A ring of 19 squares around 1/6 of a flux quantum

A B C D ·
E ○ F G H
I ○ ○ J K
L M N O P
Q R S · ·

A flux f = 1/6 threads the hole ○, and the lettered unit squares are field-free, with Neumann walls. Bound the lowest eigenvalue λ₁ of the continuum magnetic Laplacian.

Bounds, including those on the difference between two levels, are rounded outwards (lower ones down, upper ones up). Gaps and that difference come from the printed bounds.

For an upper bound, let ψ have constant modulus, and let its phase change only across the strips from the hole to the outside: B, E and I of length 1; CF, JK, MR and NS of length 2; FGH of length 3. They cross at right angles in F, and add like resistors, to Σ1/length = 16/3, so λ₁ ≤ (π/3)²/(19×16/3) ≤ 0.0109.

From below, split ψ into its means on the squares and a remainder, which costs at least π². That gives 1/λ₁ ≤ 1/a + 1/π², where a is the lowest level of the squares' graph Laplacian, with the phase π/3 on LM and QR. Less 0.00592, that matrix has these Gaussian pivots:

square | neighbours | diagonal | pivot
A | B E | 1.99408 | 1.994
B | A C | 1.99408 | 1.493
C | B D F | 2.99408 | 2.324
D | C G | 1.99408 | 1.564
E | A I | 1.99408 | 1.262
F | C G | 1.99408 | 1.418
G | D F H J | 3.99408 | 2.177
H | G K | 1.99408 | 1.535
I | E L | 1.99408 | 1.161
J | G K O | 2.99408 | 2.384
K | H J P | 2.99408 | 1.624
L | I M Q | 2.99408 | 2.121
M | L N R | 2.99408 | 2.523
N | M O S | 2.99408 | 2.598
O | J N P | 2.99408 | 1.995
P | K O | 1.99408 | 0.472
Q | L R | 1.99408 | 1.393
R | M Q S | 2.99408 | 1.378
S | N R | 1.99408 | 0.00011

All 19 are positive, so a > 0.00592 and λ₁ ≥ 0.00591. On Crouzeix–Raviart triangles of diameter h:

h | edges | Liu's bound | linear Ritz | gap/Ritz | time
1 | 128 | 0.00647 | 0.00797 | 19% | 10 ms
1/2 | 484 | 0.00684 | 0.00745 | 8.2% | 20 ms
1/4 | 1880 | 0.00701 | 0.00725 | 3.3% | 50 ms
1/8 | 7408 | 0.007079 | 0.007173 | 1.3% | 0.2 s

Given Liu's bound on a higher level, Lehmann–Goerisch with quartic elements encloses two.

f | graph bound | given | λ₁ | λ₂ | strips' bound
1/12 | 0.00148 | λ₃ ≥ 0.33 | 0.001792 to 0.001793 | 0.2062 to 0.2063 | π²/3648 ≤ 0.00271
1/6 | 0.00591 | λ₃ ≥ 0.362 | 0.007125 to 0.007126 | 0.1797 to 0.1798 | π²/912 ≤ 0.0109
1/4 | 0.0130 | λ₃ ≥ 0.399 | 0.01583 to 0.01584 | 0.1509 to 0.1510 | 3π²/1216 ≤ 0.0244
1/3 | 0.0228 | λ₃ ≥ 0.435 | 0.02745 to 0.02746 | 0.1238 to 0.1239 | π²/228 ≤ 0.0433
5/12 | 0.0336 | λ₃ ≥ 0.465 | 0.04042 to 0.04043 | 0.1013 to 0.1014 | 25π²/3648 ≤ 0.0677
1/2 | 0.0402 | λ₃ ≥ 0.477 | 0.04794 to 0.04795 | 0.09056 to 0.09058 | 3π²/304 ≤ 0.0974

At f = 1/2 they avoid crossing by 0.0426 to 0.0427, and the lower quartic state has these probabilities, in percent and uncertified:

0.4 1.8 4.4 6.0   ·
0.1   ○ 5.6 6.9 7.9
1.4   ○   ○ 7.8 8.3
3.7 5.2 6.8 7.9 8.5
5.0 5.7 6.6   ·   ·